Testing whether energies add for a well with exponential walls

A particle on the line has H = −d²/dx² + V with V = (1/4)e^(−2x) − 9e^(−x) + (1/4)e^x (ħ²/2m = 1). E₀ is its lowest energy. Put y = e^(−x) > 0, so that y′ = −y and V = y²/4 − 9y + 1/(4y). Let e₁ and e₂ be the corresponding energies with V replaced by V₁ = y²/8 − 9y and by V₂ = y²/8 + 1/(4y). Prove or refute the claim E₀ ≥ e₁ + e₂.

Bounds are rounded outwards (lower ones down, upper ones up). Percentages and bounds on e₁ + e₂ come from the rounded numbers as printed.

Adding the two Hamiltonians counts the kinetic energy twice, so the claim is not automatic. For real W(x), integrating ‖ψ′ + Wψ‖² by parts gives H = A†A + U, with A = d/dx + W and U = V + W′ − W². As A†A ≥ 0, H ≥ inf U, and a number lies under U if the difference can be written with no negative term.

For V₁. Take ψ = φ = y^(35/3) e^(−y/3), so that ψ′/φ = y/3 − 35/3. Averaging over the normalized φ², ⟨yⁿ⁺¹⟩/⟨yⁿ⟩ = (3n + 70)/2, so ⟨y⟩ = 35 and ⟨y²⟩ = 2555/2. Then
  kinetic = ⟨y²/9 − 70y/9 + 1225/9⟩ = 2555/18 − 2450/9 + 1225/9 = 35/6
  potential = ⟨y²/8 − 9y⟩ = 2555/16 − 315 = −2485/16
and e₁ ≤ 35/6 − 2485/16 = −7175/48 < −149.47.

For V₂. Take ψ = φ = y e^(−y), so that ψ′/φ = y − 1. Averaging over the normalized φ², ⟨yⁿ⁺¹⟩/⟨yⁿ⟩ = (n + 2)/2, so ⟨1/y⟩ = 2, ⟨y⟩ = 1 and ⟨y²⟩ = 3/2. Then
  kinetic = ⟨y² − 2y + 1⟩ = 3/2 − 2 + 1 = 1/2
  potential = ⟨y²/8 + 1/(4y)⟩ = 3/16 + 1/2 = 11/16
and e₂ ≤ 1/2 + 11/16 = 19/16 < 1.19.

For V. With W = ay, U = (1/4 − a²)y² − (a + 9)y + 1/(4y), and inf U is largest near a = −0.0278. For W = −y/20,
  W′ = y/20 and W² = y²/400
  U = 99y²/400 − 179y/20 + 1/(4y)
  y(U + 81) = 99y³/400 − 179y²/20 + 81y + 1/4 = (99/400)y(y − 1790/99)² + 35y/396 + 1/4 ≥ 0
so E₀ ≥ −81.

So e₁ + e₂ ≤ −148.28 < −81.00 ≤ E₀, and the claim is true here. Numerically (uncertified) e₁ ≈ −149.522, e₂ ≈ 1.085 and E₀ ≈ −72.234, so the sum is off by 871% of the zero-point energy (8.75).